Is there a complete gap above band 5 of a hexagonal lattice with space group P6/mmm?

An atom in the infinite continuum has H = −∇² + V with

V = 2.5 [cos x + cos y + cos(x − y)] cos z.

The coordinates are the phases bᵢ·r of the cell's reciprocal basis, so ∇² = ∂x² + ∂x∂y + ∂y² + 1.5∂z², with energies in units of ħ²b₁²/2m. Reciprocal vectors G = (h, j, l) have integer entries, and |G|² = h² + hj + j² + 1.5l². Bound Δ = min E₆(k) − max E₅(k), over the whole Brillouin zone of the primitive cell.

Bounds are rounded outwards (lower ones down, upper ones up), and squared distances are rounded up. Percentages and bounds on Δ come from the printed numbers, unless marked “before rounding” or “by slope”.

Term by term, V ≥ v = −(2.5×3) = −7.5.

Symmetry and time reversal leave 1/24 of the zone, a polyhedron with corners Γ = (0, 0, 0), M = (1/2, 0, 0), K = (1/3, 1/3, 0), A = (0, 0, 1/2), L = (1/2, 0, 1/2) and H = (1/3, 1/3, 1/2), where |k|² ≤ 17/24. Plane waves up to a cutoff give upper bounds. On the rest H(k) ≥ d(G) = (|G| − |k|max)² − 7.5. If every d exceeds 0.4, subtracting Σ V|G⟩⟨G|V/(d − 0.4) over them (Schur) gives a lower matrix, whose levels below 0.4 are lower bounds at every k. Where a coarse search puts the edges, the two matrices give:

G² up to | waves | least d | E₅ at A | E₆ at K
3 | 27 | (√4 − 0.842)² − 7.5 ≈ −6.2 | ≤ 0.391, no lower bound | ≤ 0.557, no lower bound
6 | 59 | (√7 − 0.842)² − 7.5 ≈ −4.2 | ≤ −0.200, no lower bound | ≤ 0.312, no lower bound
10.5 | 149 | (√12 − 0.842)² − 7.5 ≈ −0.6 | ≤ −0.404, no lower bound | ≤ 0.187, no lower bound
16.5 | 271 | (√17.5 − 0.842)² − 7.5 ≈ 3.7 | [−0.4204, −0.4133] | [0.1680, 0.1762]
22.5 | 451 | (√24 − 0.842)² − 7.5 ≈ 9.0 | [−0.41520, −0.41497] | [0.17397, 0.17421]

With 451 waves, the symmetry points and corners show that Δ ≤ 0.175 + 0.416 = 0.591:

k | levels for V = 0 | lower bands, roughly | E₅ | E₆
Γ | 0, 1 (×6) | −2.87, −0.88, −0.71, −0.71 | [−0.427, −0.426] | [0.215, 0.216]
M | 1/4 (×2), 3/4 (×2), 7/4 (×8) | −2.87, −0.86, −0.72, −0.64 | [−0.608, −0.606] | [0.254, 0.255]
K | 1/3 (×3), 4/3 (×3) | −2.87, −0.81, −0.81, −0.60 | [−0.606, −0.604] | [0.173, 0.175]
A | 3/8 (×2), 11/8 (×12) | −2.87, −0.86, −0.70, −0.70 | [−0.416, −0.414] | [0.273, 0.274]
L | 5/8 (×4), 9/8 (×4) | −2.87, −0.76, −0.72, −0.71 | [−0.627, −0.625] | [0.243, 0.244]
H | 17/24 (×6) | −2.87, −0.71, −0.71, −0.70 | [−0.697, −0.696] | [0.204, 0.206]

In between, use that H(k) − |k|² is affine in k. Cut the domain into eight cells and freeze the five lowest states of each centre. Their top Ritz value is at least E₅ and convex in k, so the corners prove E₅ ≤ −0.238:

corners (worst 6 cells) | top Ritz value there
(1/6, 1/6, 1/4), A, L, H | −0.469, −0.238, −0.576, −0.575
Γ, M, K, (1/6, 1/6, 1/4) | −0.258, −0.501, −0.462, −0.476
(1/4, 0, 1/4), A, L, (1/6, 1/6, 1/4) | −0.489, −0.266, −0.551, −0.489
Γ, A, (1/4, 0, 1/4), (1/6, 1/6, 1/4) | −0.294, −0.271, −0.483, −0.490
Γ, M, (1/4, 0, 1/4), (1/6, 1/6, 1/4) | −0.286, −0.451, −0.491, −0.486
(1/6, 1/6, 1/4), M, L, H | −0.487, −0.401, −0.542, −0.538

For E₆, cut the domain afresh, and in each cell add to the lower matrix a large multiple of the projector on the centre's five lowest states. That has rank five, so the least eigenvalue μ is still at most E₆. For any point c, μ − |k − c|² is concave in k, so its least value at the corners bounds the whole cell. With rounded entries this gives E₆ ≥ 0.022:

corners (worst 6 cells) | μ there | c | squared distance to c | least difference
Γ, A, L, (1/6, 1/6, 1/4) | 0.138, 0.193, 0.234, 0.220 | (0.21, 0, 0.21) | 0.111, 0.171, 0.211, 0.025 | 0.022
(1/6, 1/6, 1/4), A, L, H | 0.222, 0.118, 0.217, 0.161 | (0.15, 0.15, 0.5) | 0.095, 0.068, 0.093, 0.101 | 0.050
(1/6, 1/6, 1/4), M, K, H | 0.218, 0.198, 0.155, 0.170 | (0.37, 0.25, 0.24) | 0.066, 0.134, 0.092, 0.107 | 0.063
(1/6, 1/6, 1/4), M, L, H | 0.204, 0.229, 0.216, 0.157 | (0.4, 0.19, 0.29) | 0.063, 0.154, 0.094, 0.082 | 0.075
Γ, M, (1/6, 1/6, 0), (1/6, 1/6, 1/4) | 0.094, 0.238, 0.212, 0.221 | (0.11, 0, 0) | 0.013, 0.153, 0.041, 0.135 | 0.081
Γ, M, (1/4, 0, 1/4), (1/6, 1/6, 1/4) | 0.099, 0.249, 0.242, 0.210 | (0.09, 0.01, 0.02) | 0.010, 0.165, 0.104, 0.122 | 0.084

Conversely, E₅ ≥ −0.41520 at A and E₆ ≤ 0.17421 at K, so Δ ≤ 0.58941. The slack is the distance to that, as a share of its size. Now bisect the worst cell repeatedly, each half keeping its parent's bound if that is better. Here the corner values and distances aren't rounded. For comparison, the last column uses only that √(E + 7.5) has slope at most 1 in k, with at least as many cells.

cells | max E₅ ≤ | min E₆ ≥ | Δ ≥ | slack | time | Δ ≥, by slope
3 + 3 | −0.087 | −0.094 | −0.007 | 101% | 0.6 s | −4.960
8 + 8 | −0.238 | 0.026 | 0.264 | 55% | 2.0 s | −3.539
40 + 40 | −0.385 | 0.149 | 0.534 | 9.4% | 11 s | −1.781
200 + 200 | −0.41488 | 0.17396 | 0.58884 | 0.097% | 54 s | −0.612

So 0.58884 ≤ Δ ≤ 0.58941, and the gap is complete. Before rounding, the cutoff's uncertainty in the two levels behind the upper bound makes up 82% of this interval. Discarding the cells whose bounds rule them out puts the maximum within 0.2 of A, up to symmetry.

The same proof at other depths gives:

V scaled by | max E₅ | min E₆ | Δ
0.25 | [1.366, 1.367] | [0.850, 0.853] | [−0.517, −0.513]
0.5 | [0.844, 0.846] | [0.752, 0.754] | [−0.094, −0.090]
0.75 | [0.173, 0.175] | [0.487, 0.488] | [0.312, 0.315]
1 | [−0.41520, −0.41488] | [0.17396, 0.17421] | [0.58884, 0.58941]

The gap opens between 0.5 and 0.75 times this depth.